A particle in a polyomino of 13 squares with one partition

· · A B C
D E F G ·
H I J K ·
L M · · ·

A to M are unit squares. A wall of zero thickness stands between F and J. Bound the lowest eigenvalue λ of the continuum −∇² in the lettered region, with ψ = 0 on its walls. How is the kinetic energy shared between the directions?

Bounds, including the ranges in percent, are rounded outwards (lower ones down, upper ones up). Gaps and those ranges come from the printed bounds.

Enlarging the region lowers λ, so the enclosing 5×4 box gives λ ≥ π²(1/25 + 1/16) ≥ 1.011. Rounding it into a disc of the same area 13 also lowers it (Faber–Krahn), so λ ≥ 2.4048²π/13 ≥ 1.397. Along a wall-to-wall chord of length ℓ, the kinetic energy is at least π²/ℓ² per unit probability. Summed over the axis-parallel chords through a point, 1/ℓ² is 1/16 + 1/9 = 25/144 in D, E, G, H, I and K; 1/9 + 1/9 = 2/9 in B; 1/16 + 1/4 = 5/16 in F; 1/9 + 1/4 = 13/36 in A, L and M; 1/16 + 1 = 17/16 in J; 1/9 + 1 = 10/9 in C. So λ ≥ 25π²/144 ≥ 1.713.

The inscribed 2×3 rectangle DEHILM gives λ ≤ 13π²/36 ≤ 3.565. A better trial state mixes the normalized ground states of three rectangles, each extended by zero: u₁ on DEHILM (2×3, level 3.565), u₂ on DEFG (4×1, level 10.49) and u₃ on HIJK (4×1, level 10.49). Where they overlap, (∫uᵢuⱼ, ∫∇uᵢ·∇uⱼ) is (0.214, 0.369) for u₁u₂; (0.429, 0.737) for u₁u₃. These are rounded to the safe side, and ψ = 20u₁ + u₂ + 2u₃ has ∫ψ² ≥ 447.88 and ∫|∇ψ|² ≤ 1552.17, so λ ≤ 3.466.

Hersch's method gives each shared edge its own number p, and adds p∫ψ² over that edge to the energy on one side and −p∫ψ² on the other, which changes nothing in total. Each square then separates into intervals with these Robin coefficients at their ends (∞ at walls), and λ is at least the lowest square's level. The table gives each interval's two coefficients and its ground state, with rounded constants and coordinates measured within the square, and adds up the exact levels, each rounded down.

square | x ends: ground state | y ends: ground state | level ≥
A | (∞, 0.7): sin(1.92x) | (−1.2, ∞): sinh(0.790(1−y)) | 3.687 − 0.625 = 3.062
B | (−0.7, 2.6): sin(0.221(1−x) + 0.085) | (0.2, ∞): sin(1.69(1−y)) | 0.048 + 2.851 = 2.899
C | (−2.6, ∞): sinh(2.57(1−x)) | (∞, ∞): sin(πy) | −6.604 + 9.869 = 3.265
D | (∞, −0.4): sin(1.26x) | (−0.5, ∞): sin(1.17(1−y)) | 1.598 + 1.358 = 2.956
E | (0.4, 1): cos(1.09x − 0.35) | (−0.3, ∞): sin(1.35(1−y)) | 1.193 + 1.829 = 3.022
F | (−1, 0): cosh(1.20(1−x)) | (∞, 1.2): sin(2.09y) | −1.440 + 4.375 = 2.935
G | (0, ∞): cos(πx/2) | (1.1, −0.2): sin(0.720y + 0.58) | 2.467 + 0.518 = 2.985
H | (∞, −0.3): sin(1.35x) | (0.7, 0.5): cos(1.04y − 0.59) | 1.829 + 1.082 = 2.911
I | (0.3, 2.6): sin(1.32(1−x) + 0.47) | (1, 0.3): cos(1.04y − 0.76) | 1.750 + 1.089 = 2.839
J | (−2.6, −0.5): cosh(2.64(1−x) − 0.19) | (∞, ∞): sin(πy) | −6.966 + 9.869 = 2.903
K | (0.5, ∞): sin(1.84(1−x)) | (∞, −1.1): sinh(0.553y) | 3.373 − 0.307 = 3.066
L | (∞, −0.2): sin(1.43x) | (∞, −0.7): sin(0.921y) | 2.050 + 0.847 = 2.897
M | (0.2, ∞): sin(1.69(1−x)) | (∞, −1): y | 2.851

Hence λ ≥ 2.839, set by I. Subdividing tightens this. Each row below uses the optimal p on its grid for the lower bound, and Rayleigh–Ritz with piecewise biquadratic functions for the upper one. Graded parts grow as 1:3:5:… from both ends.

parts per side | numbers p | functions | lower | upper | gap/upper | time
1 | 16 | 32 | 2.908 | 3.236 | 10% | 8 ms
2 equal | 84 | 168 | 2.997 | 3.192 | 6.1% | 20 ms
4 equal | 376 | 752 | 3.069 | 3.171 | 3.2% | 40 ms
8 equal | 1584 | 3168 | 3.109 | 3.161 | 1.6% | 0.1 s
8 graded | 1584 | 3168 | 3.132 | 3.154 | 0.70% | 0.2 s
16 graded | 6496 | 12992 | 3.1452 | 3.1521 | 0.22% | 0.9 s

The certificate's 2.839 closes 78% of the gap between the chords' 1.713 and the upper bound 3.1521.

Let T be the ground state's kinetic energy along the x axis. Multiplying that term by t is the same as dividing lengths along the axis by √t, and the new level is at most 3.1521 + (t − 1)T.

t | lower | upper | hence
0.25 | 1.6612 | 1.6631 | T ≤ 1.99
0.64 | 2.4622 | 2.4684 | T ≤ 1.92
0.81 | 2.7896 | 2.7980 | T ≤ 1.91
1.21 | 3.513 | 3.529 | T ≥ 1.71
1.44 | 3.902 | 3.921 | T ≥ 1.70
4 | 7.233 | 7.292 | T ≥ 1.36

With 3.1452 ≤ λ ≤ 3.1521, T is 54% to 61% of λ along x (the best trial state has 58.0%).